Model of an ion on its third red and first blue sidebands with a Kerr term: which of two sectors lies lower

A doublet (σz = ±1, σ₊ = σ₋† = |↑⟩⟨↓|) couples to an untruncated oscillator a. In units of a's quantum,
H = a†a + σz + 0.2a†²a² + 0.05(a³σ₊ + a†³σ₋) + (a†σ₊ + aσ₋).
E₁ is the lowest energy among the states that H connects to |0,↓⟩ (no quanta), and E₂ the same for |1,↓⟩. Enclose E₂ − E₁.

Bounds are rounded outwards (lower ones down, upper ones up), and pivots are rounded down. Gaps come from the printed numbers.

First sector. a³σ₊ annihilates |0,↓⟩, and a†σ₊ and a†³σ₋ alternately generate |0,↓⟩, |1,↑⟩, |4,↓⟩, |5,↑⟩, |8,↓⟩, …. In this chain d(n) = ⟨n|H|n⟩ and β(n) = ⟨n−1|H|n⟩², counting sites from 0.
|4j,↓⟩: d(2j) = 4j − 1 + 0.2(4j)(4j−1) = 3.2j² + 3.2j − 1, β(2j) = 0.0025(4j)(4j−1)(4j−2).
|4j+1,↑⟩: d(2j+1) = (4j+1) + 1 + 0.2(4j+1)(4j) = 3.2j² + 4.8j + 2, β(2j+1) = 4j+1.
Thus d = −1, 2, 5.4, 10, 18.2, 24.4, 37.4, 45.2, … and β = 0, 1, 0.06, 5, 0.84, 9, 3.3, 13, ….

Second sector. a³σ₊ annihilates |1,↓⟩, and a†σ₊ and a†³σ₋ alternately generate |1,↓⟩, |2,↑⟩, |5,↓⟩, |6,↑⟩, |9,↓⟩, ….
|4j+1,↓⟩: d(2j) = (4j+1) − 1 + 0.2(4j+1)(4j) = 3.2j² + 4.8j, β(2j) = 0.0025(4j+1)(4j)(4j−1).
|4j+2,↑⟩: d(2j+1) = (4j+2) + 1 + 0.2(4j+2)(4j+1) = 3.2j² + 6.4j + 3.4, β(2j+1) = 4j+2.
Thus d = 0, 3.4, 8, 13, 22.4, 29, 43.2, 51.4, … and β = 0, 2, 0.15, 6, 1.26, 10, 4.29, 14, ….

In the first sector, ψ = (10, −3) has Σψ² = 109 and Σdψ² = −100 + 18 = −82, and the links subtract 2(30√1) ≥ 60, so ⟨H⟩ ≤ (−82 − 60)/109 ≤ −1.302. For any weight q > 0, a link can lower the energy by at most qψ(n)² + (β/q)ψ(n−1)², by a completed square. So H ≥ diag R, with R(n) = d(n) − q(n) − β(n+1)/q(n+1) and q(0) = 0. In the second sector, q(2j) = 0.2(4j+1)(4j) and q(2j+1) = 2(4j+2) give
R(2j) = 3.2j² + 4.8j − 0.2(4j+1)(4j) − 0.5 = 4j − 0.5,
R(2j+1) = 3.2j² + 6.4j + 3.4 − 2(4j+2) − 0.0125(4j+3) = 3.2j² − 1.65j − 0.6375.
Beyond site 3, R(n) ≥ R(4) = 7.5 ≥ x = −0.515, so there the pivots of H − x, eliminated inwards by p(n) = d(n) − x − β(n+1)/p(n+1), are at least q(n). From q(4) = 14.4, rounding down:
p(3): 13.515 − 1.26/14.4 → 13.427
p(2): 8.515 − 6/13.427 → 8.068
p(1): 3.915 − 0.15/8.068 → 3.896
p(0): 0.515 − 2/3.896 → 0.001
All are positive, so E₂ ≥ −0.515 > −1.302 ≥ E₁.

Conversely, for E₂, ψ = (50, −18, 1) has Σψ² = 2825 and Σdψ² = 1101.6 + 8 = 1109.6, and the links subtract 2(900√2 + 18√0.15) ≥ 2559.5, so ⟨H⟩ ≤ (1109.6 − 2559.5)/2825 ≤ −0.513. For E₁, q(2j) = 0.2(4j)(4j−1) and q(2j+1) = 2(4j+1) give
R(2j) = 3.2j² + 3.2j − 1 − 0.2(4j)(4j−1) − 0.5 = 4j − 1.5,
R(2j+1) = 3.2j² + 4.8j + 2 − 2(4j+1) − 0.0125(4j+2) = 3.2j² − 3.25j − 0.025.
Beyond site 3, R(n) ≥ R(5) = 6.275 ≥ x = −1.305, and from q(4) = 11.2:
p(3): 11.305 − 0.84/11.2 → 11.23
p(2): 6.705 − 5/11.23 → 6.259
p(1): 3.305 − 0.06/6.259 → 3.295
p(0): 0.305 − 1/3.295 → 0.001
Hence 0.787 ≤ E₂ − E₁ ≤ −0.513 + 1.305 = 0.792.

With more digits, and the two gaps' sum relative to the splitting of about 0.790:
last site kept | E₁ | E₂ | both gaps/splitting | decided | time
1 | [−1.3049, −1.3027] | [−0.5158, −0.5113] | 0.0085 | yes | 7 ms
2 | [−1.303590, −1.303528] | [−0.51351, −0.51337] | 2.6e-4 | yes | 6 ms
3 | [−1.30358270, −1.30358231] | [−0.51349238, −0.51349159] | 1.5e-6 | yes | 7 ms
So 0.7900899 ≤ E₂ − E₁ ≤ 0.7900912 from the last row, against 1 without the coupling. The last row's upper states have ⟨a†a⟩ ≈ 0.0849 and ⟨σz⟩ ≈ −0.831, against ⟨a†a⟩ ≈ 1.12 and ⟨σz⟩ ≈ −0.767 (uncertified).

With the couplings scaled by λ:
λ | E₂ − E₁
0.25 | [0.984, 0.985]
0.5 | [0.939, 0.940]
0.75 | [0.872, 0.873]
1 | [0.790, 0.791]
1.25 | [0.697, 0.698]
1.5 | [0.598, 0.599]
2 | [0.389, 0.390]